Classical Heisenberg spins on the hcp lattice, with J₁, J₁′, J₄ and J₄′

The infinite hcp lattice consists of the integer points (x, y, z) with x − y ≡ 0 mod 3 for even z and x − y ≡ 1 mod 3 for odd z, with metric R² = x² + xy + y² + 2z². Each site has a classical unit vector S in three dimensions, and H = Σ J Sᵢ·Sⱼ, counting each pair once, with couplings labelled by symmetry class.

class | R² | example | pairs per site
1 | 3 | (0,0,0) to (1,1,0), Δz = 0 | 3
1′ | 3 | (0,0,0) to (1,0,1), Δz = ±1 | 3
4 | 9 | (0,0,0) to (2,1,1), Δz = ±1 | 6
4′ | 9 | (0,0,0) to (3,0,0), Δz = 0 | 3

Bound the ground-state energy per site, E₀, for (J₁, J₁′, J₄, J₄′) = (20, 6, −7, −12), (−8, 8, −3, −1), (4, 4, 2, −1) and (6, 2, 2, −1).

Decimal bounds are rounded outwards (lower ones down, upper ones up). The field that saturates the spins is rounded up, and gaps come from the printed bounds.

The Luttinger–Tisza method relaxes |S| = 1 on every site to ⟨|S|²⟩ = 1 on average. The energy is then a quadratic form in Fourier modes, so E₀ ≥ min λ(k), where λ is the lowest eigenvalue of Λ = ½ Σ J e^(ik·r), summed over the separations r from one sublattice to another. Here k·r = ux + vy + wz, and the sublattices are those of (0,0,0) and (1,0,1). The nonzero upper entries are
Λ₁₁ = Λ₂₂ = J₁(cos(2u−v) + cos(u+v) + cos(u−2v)) + J₄′(cos 3u + cos(3u−3v) + cos 3v)
Λ₁₂ = (1/2)J₁′(e^(i(u+w)) + e^(i(u−w)) + e^(i(−v+w)) + e^(i(−v−w)) + e^(i(−u+v+w)) + e^(i(−u+v−w))) + (1/2)J₄(e^(i(3u−v+w)) + e^(i(3u−v−w)) + e^(i(2u+v+w)) + e^(i(2u+v−w)) + e^(i(u−3v+w)) + e^(i(u−3v−w)) + e^(i(−u−2v+w)) + e^(i(−u−2v−w)) + e^(i(−2u+3v+w)) + e^(i(−2u+3v−w)) + e^(i(−3u+2v+w)) + e^(i(−3u+2v−w)))

Symmetric points of the zone, with some exact eigenvalues, are:
k₁ = (0°, 0°, 0°): 3J₁ − 3J₁′ − 6J₄ + 3J₄′, 3J₁ + 3J₁′ + 6J₄ + 3J₄′
k₂ = (0°, 0°, 90°): 3J₁ + 3J₄′ (×2)
k₃ = (120°, 0°, 0°): (6J₄′ − 3J₁)/2 (×2)
k₄ = (60°, −60°, 0°): −J₁ − J₁′ − 2J₄ − J₄′, J₁′ + 2J₄ − J₁ − J₄′
k₅ = (120°, 0°, 90°): (6J₄′ − 3J₁)/2 (×2)
k₆ = (120°, 60°, 90°): −J₁ − J₄′ (×2)

For (20, 6, −7, −12), in terms of each class's mean C = ⟨Sᵢ·Sⱼ⟩, the energy per site is E = 60C₁ + 18C₁′ − 42C₄ − 36C₄′ ≥ −156. A squared sum of the spins a, b, c, … of a cluster is never negative, and averaging it over the cluster's symmetry images constrains these means. Brackets give the classes of its pairs. Elaborate squares can do better than simple ones, but are listed only where they match the best bound from λ.
On the tetrahedron a (0,0,0), b (1,1,0), c (−1,2,0), d (0,−1,1) [ab, ac, bc in class 1; ad in 1′; bd, cd in 4], ⟨|a + b + c − d|²⟩ = 4 + 6C₁ − 2C₁′ − 4C₄, so L₁ = 2 + 3C₁ − C₁′ − 2C₄ ≥ 0.
On the equilateral triangle a (0,0,0), b (1,1,0), c (−1,2,0) [all pairs in class 1], ⟨|a + b + c|²⟩ = 3 + 6C₁, so L₂ = 1 + 2C₁ ≥ 0.
On the tetrahedron a (0,0,0), b (0,3,0), c (1,0,1), d (−1,1,1) [cd in 1; ac, ad in 1′; bc, bd in 4; ab in 4′], L₃ = ⟨|a − 2b + c + d|²⟩ = 7 + 2C₁ + 4C₁′ − 8C₄ − 4C₄′ ≥ 0. So E + 153/2 = (3/2)L₁ + (183/8)L₂ + (39/8)L₃ + (33/2)(1 − C₄′) ≥ 0.
In floating point, λ = 0, 24, −66, −16, −66, −8 at the symmetric points. The least found is −67.3655, at k = (113.1°, 0°, 0°). A grid of N steps along each reciprocal period misses at most B(2π/N)²/8, where B sums bounds on Λ's second derivatives in those phases. With B = 1133/3, the grids N = 8, 64, 8192 (refined only where needed, in interval arithmetic) have the least λ = −59.7401, −67.3531, −67.3655, and so prove E₀ ≥ −88.9, −67.81, −67.3656, in 1 s.
Coplanar spins at azimuth k·r + φ on the site at r (one φ for each sublattice), with k = (113.1°, 0°, 0°), φ = (0°, 180°), all at polar angle 90° (as whenever none is given), have C = (−0.492272, −0.071775, 0.049679, 0.956963) and E ≤ −67.3654. So −67.3656 ≤ E₀ ≤ −67.3654. Relative to the size of the upper bound, the gaps were 132% (bonds), 14% (squares) and 0.00030% (Luttinger–Tisza, all from the grid and rounding). The lower bound used only ⟨|S|²⟩ = 1, so it holds for every mode. The uniform mode has eigenvalue 0, so at magnetization M, E ≥ −67.3656 + 67.3656M², and a field h ≥ 134.74, which adds −hM, saturates the spins.

For (−8, 8, −3, −1), E = −24C₁ + 24C₁′ − 18C₄ − 3C₄′ ≥ −69.
On the rhombus a (2,−1,0), b (0,0,0), c (3,0,0), d (1,1,0) [ab, ac, ad, bd, cd in 1; bc in 4′], ⟨|a − b − c + d|²⟩ = 4 − 6C₁ + 2C₄′, so L₄ = 2 − 3C₁ + C₄′ ≥ 0.
On (0,0,0), (1,1,0), (1,0,1) [ab in 1; ac, bc in 1′], ⟨|a + b + 2c|²⟩ = 6 + 2C₁ + 8C₁′, so L₅ = 3 + C₁ + 4C₁′ ≥ 0.
On the centred triangle a (0,0,0), b (3,0,0), c (1,1,0), d (0,3,0) [ac, bc, cd in 1; ab, ad, bd in 4′], L₆ = ⟨|a + b − 2c + d|²⟩ = 7 − 12C₁ + 6C₄′ ≥ 0.
On a (0,0,0), b (3,0,0), c (1,0,1), d (2,1,1), e (0,2,1) [cd, ce, de in 1; ac, bd in 1′; ae, bc in a further class 2, with R² = 6; ad, be in 4; ab in 4′], ⟨|a − b + c − 2d + e|²⟩ = 8 − 6C₁ + 6C₁′ − 6C₄ − 2C₄′, so L₇ = 4 − 3C₁ + 3C₁′ − 3C₄ − C₄′ ≥ 0. So E + 133/4 = (3/2)L₄ + (3/2)L₅ + (1/4)L₆ + 6L₇ ≥ 0.
Here λ = −33, −27, 9, 7, 9, 9 at the symmetric points. The least found is −33.0235, at k = (7.2°, −7.2°, 0°). With B = 727/6, the grids N = 8, 64, 8192 have the least λ = −33, −33.0233, −33.02348, and so prove E₀ ≥ −42.4, −33.17, −33.0235, in 10 s.
Coplanar spins with k = (7.2°, −7.2°, 0°), φ = (0°, −179.2°) have C = (0.953184, −0.984166, −0.892303, 0.862841) and E ≤ −33.0234. So −33.0235 ≤ E₀ ≤ −33.0234. The gaps were 109% (bonds), 0.69% (squares) and 0.00030% (Luttinger–Tisza, all from the grid and rounding).

For (4, 4, 2, −1), E = 12C₁ + 12C₁′ + 12C₄ − 3C₄′ ≥ −39.
On the rhombus a (0,0,0), b (1,1,0), c (0,−1,1), d (1,0,1) [ab, cd in 1; ac, ad, bd in 1′; bc in 4], ⟨|a + b + c + d|²⟩ = 4 + 4C₁ + 6C₁′ + 2C₄, so L₈ = 2 + 2C₁ + 3C₁′ + C₄ ≥ 0.
On a (2,−1,0), b (0,0,0), c (3,0,0), d (1,1,0), e (1,0,1), f (0,2,1) [ab, ac, ad, bd, cd, ef in 1; ae, be, de, df in 1′; bf, ce in 2; af, cf in 4; bc in 4′], ⟨|a − b + 2c + d + e + 2f|²⟩ = 12 + 10C₁ + 6C₁′ + 12C₄ − 4C₄′, so L₉ = 6 + 5C₁ + 3C₁′ + 6C₄ − 2C₄′ ≥ 0. So E + 15 = (8/3)L₈ + (4/3)L₉ + (4/3)(1 + C₄) + (1/3)(1 − C₄′) ≥ 0.
Here λ = −15, 9, −9, −11, −9, −3 at the symmetric points. The least found is −15, at k₁.
Collinear spins with k = (0°, 0°, 0°), φ = (0°, 180°) have C = (1, −1, −1, 1) and E = −15. So E₀ = −15. The gaps were 160% (bonds) and 0 (squares).

For (6, 2, 2, −1), E = 18C₁ + 6C₁′ + 12C₄ − 3C₄′ ≥ −39.
On the rectangle a (0,0,0), b (3,0,0), c (−1,2,0), d (2,2,0) [ac, bd in 1; ab, cd in 4′; ad, bc in a further class 6, with R² = 12], ⟨|a − b + c − d|²⟩ = 4 + 4C₁ − 4C₄′ − 4C₆, so 1 + C₁ − C₄′ − C₆ ≥ 0. On a (2,−1,0), b (−2,1,0), c (0,3,0), d (1,0,1), e (−1,1,1), f (0,2,1) [de, df, ef in 1; ad, be, cf in 1′; ae, af, bd, bf, cd, ce in 4; ab, ac, bc in 6], ⟨|a + b + c + 2d + 2e + 2f|²⟩ = 15 + 24C₁ + 12C₁′ + 24C₄ + 6C₆, so 5 + 8C₁ + 4C₁′ + 8C₄ + 2C₆ ≥ 0. Adding these two with weights 2 and 1 cancels C₆ and leaves L₁₀ = 7 + 10C₁ + 4C₁′ + 8C₄ − 2C₄′ ≥ 0. So E + 12 = (3/2)L₂ + (3/2)L₁₀ ≥ 0.
Here λ = −3, 15, −12, −11, −12, −5 at the symmetric points. The least found is −12, at k₃ and k₅.
Coplanar spins with k = (120°, 0°, 0°), φ = (0°, 0°) have C = (−1/2, 0, 0, 1) and E = −12. So E₀ = −12. The gaps were 225% (bonds) and 0 (squares).